Casimir bounds for spins 2 on a polyhedron of 2 triangles, 6 quadrilaterals, 2 pentagons and 1 hexagon

All 14 sites have spin s = 2. H = Σ J Sᵢ·Sⱼ over 23 bonds:
J = 1 on the path 1–2–…–14, 1–6, 1–12, 2–5, 3–10, 4–9, 5–7, 6–13, 8–14, 9–14, 11–14
Bound E₀, the lowest of its 6.1×10⁹ energies, by splitting H into solvable pieces.

Bounds are rounded outwards (lower ones down, upper ones up). Gaps, the slack and its shares come from the printed numbers.

If H is a sum of pieces, E₀ is at least the sum of their lowest eigenvalues. S(A) sums the spins on the sites A, so S(A)² = Σ s(s+1) + 2Σ Sᵢ·Sⱼ. Two such spins of sizes a and b, coupled to c (written a ⊗ b → c), have S(A)·S(B) = [c(c+1) − a(a+1) − b(b+1)]/2. Images are under the 4 symmetries generated by (1 2)(3 12)(4 13)(5 6)(9 14)(10 11) and (1 10)(2 11)(3 12)(4 13)(5 14)(6 9)(7 8).

Minimizing each bond, E₀ ≥ −23×2×(2 + 1) = −138. That would need S₅·S(2,4,6,7) = −4×6 = −24, below its minimum −18.

A star is a site with some of its neighbours. A linear program shares the couplings among stars:
  0.5 S₅·S(2,4,6,7) ≥ −0.5×2×(8 + 1) = −9; likewise S₆·S(1,5,7,13), S₉·S(4,8,10,14) and S₁₄·S(8,9,11,13)
  0.5 S₁·S(2,6,12) ≥ −0.5×2×(6 + 1) = −7; likewise S₂·S(1,3,5), S₁₀·S(3,9,11) and S₁₁·S(10,12,14)
  0.5 S₃·S(2,4,10) ≥ −0.5×2×(6 + 1) = −7; likewise S₁₂·S(1,11,13)
  0.5 S₄·S(3,5,9) ≥ −0.5×2×(6 + 1) = −7; likewise S₁₃·S(6,12,14)
  0.5 S₇·S(5,6,8) ≥ −0.5×2×(6 + 1) = −7; likewise S₈·S(7,9,14)
Pairs in several pieces get their full J: 2×0.5 = 1 on 1–2, 1–6, 1–12, 3–4, 4–5, 5–6, 5–7, 7–8 (and pairs equivalent by symmetry). So E₀ ≥ −4×9 − 4×7 − 2×7 − 2×7 − 2×7 = −106. No weights do better: ⟨Sᵢ·Sⱼ⟩ = −6 on 1–2, 3–4, 5–6, 7–8, 9–14, 10–11, 12–13; −4 on 1–6, 1–12, 2–3, 2–5, 3–10, 4–5, 4–9, 5–7, 6–7, 6–13, 8–9, 8–14, 9–10, 11–12, 11–14, 13–14 obeys all such inequalities at this energy. But it makes S(5,6,7)² = 18 + 2×(−6 − 2×4) = −10, below its minimum 0.

Adding triangles:
  0.5 S₁·S(2,6,12) ≥ −0.5×2×(6 + 1) = −7; likewise S₂·S(1,3,5), S₁₀·S(3,9,11) and S₁₁·S(10,12,14)
  S₄·S(3,5,9) ≥ −2×(6 + 1) = −14; likewise S₁₃·S(6,12,14)
  0.5 S₁·S(6,12) ≥ −0.5×2×(4 + 1) = −5; likewise S₂·S(3,5), S₁₀·S(3,9) and S₁₁·S(12,14)
  0.5 S(5,6,7)² ≥ 0; likewise S(8,9,14)²
  S₇·S₈ ≥ −2×(2 + 1) = −6
Pairs in several pieces get their full J: 2×0.5 = 1 on 1–2, 1–6, 1–12 (and pairs equivalent by symmetry). Subtract the squares' s(s+1) terms, 3×6 = 18. So E₀ ≥ −4×7 − 2×14 − 4×5 − 6 − 18 = −100. Bicliques such as S(1,5)·S(2,6) gain nothing.

Any state's mean energy bounds E₀ from above. A collinear state with 2, 4, 6, 7, 10, 12, 14 down frustrates 6–7, 8–9 and gives −21×4 + 2×4 = −76. In a coupled state Sᵢ acts as gᵢS(A) (projection theorem), with g = 1 at first. Joining A to B adds the energy K times the product S(A)·S(B), where K = Σ J gᵢgⱼ over the bonds between them:
  Align S(1,5,13) to 6: g = 1/3.
  Align S(10,12,14) to 6: g = 1/3.
  S₇ with S₈, 2 ⊗ 2 → 0: product (0 − 6 − 6)/2 = −6, K = 1, energy −6.
  S(1,5,13) with S₆, 6 ⊗ 2 → 4: product (20 − 42 − 6)/2 = −14, K = 3×1×(1/3) = 1, energy −14; g scales by (42 − 14)/20 = 7/5 and −2/5.
  S(1,5,6,13) with S₃, 4 ⊗ 2 → 6: product (42 − 20 − 6)/2 = 8, K = 0, energy 0; g scales by (20 + 8)/42 = 2/3 and 1/3.
  S(10,12,14) with S₁₁, 6 ⊗ 2 → 4: product (20 − 42 − 6)/2 = −14, K = 3×1×(1/3) = 1, energy −14; g scales by (42 − 14)/20 = 7/5 and −2/5.
  S(1,3,5,6,13) with S₂, 6 ⊗ 2 → 4: product (20 − 42 − 6)/2 = −14, K = 2×1×(14/45) + 1×(1/3) = 43/45, energy −602/45; g scales by (42 − 14)/20 = 7/5 and −2/5.
  S₄ with S(10,11,12,14), 2 ⊗ 4 → 6: product (42 − 6 − 20)/2 = 8, K = 0, energy 0; g scales by (6 + 8)/42 = 1/3 and 2/3.
  S(1,2,3,5,6,13) with S₉, 4 ⊗ 2 → 6: product (42 − 20 − 6)/2 = 8, K = 0, energy 0; g scales by (20 + 8)/42 = 2/3 and 1/3.
  S(1,2,3,5,6,9,13) with S(4,10,11,12,14), 6 ⊗ 6 → 0: product (0 − 42 − 42)/2 = −42, K = 3×1×(196/675)×(14/45) + 3×1×(14/45)×(1/3) + 1×(14/45)×(14/45) + 1×(196/675)×(1/3) + 1×(1/3)×(1/3) = 2993/3375, energy −41902/1125.
So E₀ ≤ −6 − 2×14 − 602/45 − 41902/1125 = −84.624, with S = 0.

method | certified E₀ | relative gap to −89.573
23 bonds | ≥ −138.000 | 54%
+ 84 stars | ≥ −106.000 | 18%
+ 2 triangles | ≥ −100.000 | 12%
+ 6 bicliques | ≥ −100.000 | 12%
+ mixtures of S(A)², S(B)², S(A)·S(B) on pairs, ≤ 6 connected sites, stars or bicliques (0.3 s) | ≥ −95.566 | 6.7%
SDP, ⟨O†O⟩ ≥ 0 for O linear in the spins (29 moments, <0.1 s) | ≥ −117.172 | 31%
SDP, O quadratic (1137 moments, 1 s) | ≥ −90.508 | 1.0%
collinear | ≤ −76.000 | 15%
coupled | ≤ −84.624 | 5.5%
matrix-product state (80 multiplets kept, S = 0, 4 s) | ≤ −89.573 | 0

Uncertified ⟨Sᵢ·Sⱼ⟩, averaged over images, in the matrix-product state (coupled state in brackets): −4.47 (−4.51) on 1–2, −4.50 (−4.51) on 1–6, −4.48 (−4.30) on 1–12, −4.60 (−4.07) on 3–4, −4.35 (−4.30) on 4–5, −3.83 (−4.51) on 5–6, −1.23 (0.00) on 5–7, −5.50 (−6.00) on 7–8. The last split's slack, −89.573 + 100 = 10.427, divides among its pieces by how far their means in that state (from unrounded correlations) exceed their minima:
piece | mean | minimum | share with images
0.5 S(5,6,7)² | 2.7 | 0 | 52%
0.5 S₁·S(6,12) | −4.49 | −5 | 20%
S₄·S(3,5,9) | −13.30 | −14 | 13%
0.5 S₁·S(2,6,12) | −6.72 | −7 | 11%
S₇·S₈ | −5.50 | −6 | 5%
Rounding makes the shares total 101%.